Bounds on ground-state correlations in the extended Hubbard model on the ladder with decorated rungs at n = 1/2

Spin-½ electrons move on an infinite one-dimensional lattice with sites A, B and C in each cell. Each cell's bonds, with the far end's cell offset in brackets, are of two types:
  α (legs): A–A(1), C–C(1), with t = 1
  β (rungs): A–B, B–C, with t = 1.5
Coordination numbers are 3 for A and C, and 2 for B.

  H = Σ_bonds [−t T_ij + V n_i n_j] + Σ_sites U d_i,

with T_ij = Σ_σ (c†_iσ c_jσ + h.c.), n_i = n_i↑ + n_i↓ and d_i = n_i↑ n_i↓. Here V = 1 and U = 8. There are n = 1/2 electrons per site, or 3/2 per cell, and e is the ground-state energy per site. What can be proved about ⟨d(A0)⟩ and ⟨T(A0,A1)⟩ and about other local means, in any ground state averaged over the translations and point symmetries of H? Sites are named by position, so B1 is site B of cell 1.

Bounds and proved ranges are rounded outwards (lower ends down, upper ends up), and a tiny safety margin can shift even round values. Percentages and ratios come from the printed numbers.

Averaging also over spin rotations changes none of the means bounded here. The state's expectation values (moments) have the given density, and obey four more kinds of constraint. Minimizing and maximizing a mean over all symmetric moments that do so is a semidefinite program, whose dual certifies the range.

Positivity: ⟨O†O⟩ ≥ 0 for every O on one bond, and for all linear combinations of the following. Operators are taken from windows: those of radius 0 to 5, counted in bonds, around the sites A0 A1 hold 2, 6, 12, 18, 24 and 30 sites. The largest supplies c_i; b_i. That of radius 1 supplies S_i; {n_i, n_i²}; c_i c_i; c†_i c_j; c_i c_j; ñ_i c_j; S_i c_j; c†_i c_j c_j; S_i S_j. Here a pair i, j is a bond; ñ_i = n_i − 1; b_iσ = (2n_i,−σ − 1)c_iσ; S is the spin. Adjoints and all spin components are included. Positivity is also imposed for all O on the sites A0 B0 C0, A0 B0 A1 and A0 A1 A2. These involve 828 moments and give e ≥ −0.956.

Energy: a ground state lies below every trial state. Uncorrelated sites, filled at random so as to minimize just the on-site terms, have energy 1/3. A Hartree–Fock state in a quadrupled cell (local spins up to 0.27, hardly any net spin) gives e ≤ −0.738. Matrix-product states of bond dimension 16, 40 and 100 give e ≤ −0.801, −0.810 and −0.818. So the moments' energy is held below −0.818.

Stationarity: ⟨[H, O]⟩ = 0 for every number-conserving O. A search among O of low degree gave ten independent equations with no new moments. An example follows. We write X_ij = Σ_σ (c†_iσ c_jσ + h.c.) n_i,−σ.
O = Σ_σ c†_iσ c_jσ − h.c., with i = B0, j = A0, gives after merging equivalent terms
  −3⟨n(A0)⟩ + 3⟨n(B0)⟩ − 7⟨X(A0,B0)⟩ + 7⟨X(B0,A0)⟩ − 1.5⟨T(A0,C0)⟩ + 2⟨T(B0,A1)⟩ + ⟨n(A0) T(B0,C0)⟩ − 2⟨n(A1) T(A0,B0)⟩ = 0.
From the best trial state's unrounded means these terms are about −1.39, 1.72, −0.57, 0.72, −0.61, 0.48, 0.31 and −0.66, which cancel to two decimals. Without stationarity, the moments found at the lowest and highest ⟨d(A0)⟩ make it 0.44 and −1.07.

Stability: the state is a ground state of H − μN for some chemical potential μ, so ⟨O†[H − μN, O]⟩ ≥ 0. This is imposed for linear combinations of one-site operators from the window of radius 1. Since μ is unknown, they have to conserve N. For Hermitian O it is the sum rule ⟨[O, [H, O]]⟩ ≥ 0:
  O = d(A0) gives 1.5⟨X(A0,B0)⟩ + 2⟨X(A0,A1)⟩ ≥ 0;
  O = n(A0) gives 1.5⟨T(A0,B0)⟩ + 2⟨T(A0,A1)⟩ ≥ 0.

The table has the proved ranges as constraints are added, and then as some are weakened again.
constraints | ⟨d(A0)⟩ | ⟨T(A0,A1)⟩ | seconds
single bonds and energy | 0.0000 to 0.1198 | −0.274 to 1.397 | 0.1
positivity and energy | 0.0000 to 0.0492 | 0.226 to 0.847 | 5
+ stationarity | 0.0000 to 0.0331 | 0.240 to 0.800 | 5
+ stability | 0.0000 to 0.0331 | 0.240 to 0.800 | 5
all four, with the mean-field ceiling −0.738 | 0.0000 to 0.0449 | 0.113 to 0.850 | 5
no energy ceiling | 0.0000 to 0.3203 | −0.222 to 0.950 | 4
no energy ceiling and no stability | 0.0000 to 0.3619 | −0.995 to 0.950 | 5
For ⟨d(A0)⟩, stationarity narrows the range by 33%. With no ceiling it is 9.7 times as wide, and there stability cuts 11% of the range. For ⟨T(A0,A1)⟩, stationarity narrows the range by 10%. With no ceiling it is 2.1 times as wide, and there stability cuts 40% of the range.

With all constraints, and P_ij = c†_i↑ c†_i↓ c_j↓ c_j↑ + h.c., the proved ranges are these, beside uncertified values.
mean | bonds apart | proved range | best trial state | mean field
⟨n(B0)⟩ | 0 | 0.363 to 0.703 | 0.573 | 0.534
⟨n(A0)⟩ | 0 | 0.398 to 0.569 | 0.464 | 0.483
⟨d(A0)⟩ | 0 | 0.0000 to 0.0331 | 0.0100 | 0.0095
⟨d(B0)⟩ | 0 | 0.000 to 0.054 | 0.015 | 0.001
⟨T(A0,A1)⟩ | 1 | 0.240 to 0.800 | 0.488 | 0.492
⟨T(A0,B0)⟩ | 1 | 0.569 to 0.949 | 0.791 | 0.680
⟨T(A0,A2)⟩ | 2 | −0.342 to 0.546 | 0.105 | 0.154
⟨T(A0,B1)⟩ | 2 | −0.081 to 0.450 | 0.240 | 0.091
⟨S(A0)·S(A1)⟩ | 1 | −0.158 to 0.054 | −0.024 | −0.019
⟨S(A0)·S(B0)⟩ | 1 | −0.154 to 0.041 | −0.063 | 0.029
⟨S(A0)·S(A2)⟩ | 2 | −0.296 to 0.102 | −0.001 | −0.051
⟨S(A0)·S(B1)⟩ | 2 | −0.254 to 0.096 | −0.020 | −0.001
⟨n(A0) n(B0)⟩ | 1 | 0.052 to 0.228 | 0.152 | 0.145
⟨n(A0) n(A1)⟩ | 1 | 0.037 to 0.271 | 0.156 | 0.181
⟨P(A0,A1)⟩ | 1 | −0.044 to 0.059 | 0.007 | 0.011
⟨P(A0,B0)⟩ | 1 | −0.025 to 0.051 | 0.019 | 0.002

The sign of the spin correlation is left open for ⟨S(A0)·S(A1)⟩, ⟨S(A0)·S(B0)⟩, ⟨S(A0)·S(A2)⟩ and ⟨S(A0)·S(B1)⟩. The ranges exclude none of the mean-field values. The energy itself is known to 12% of the 1.151 gained over the uncorrelated sites: −0.956 ≤ e ≤ −0.818.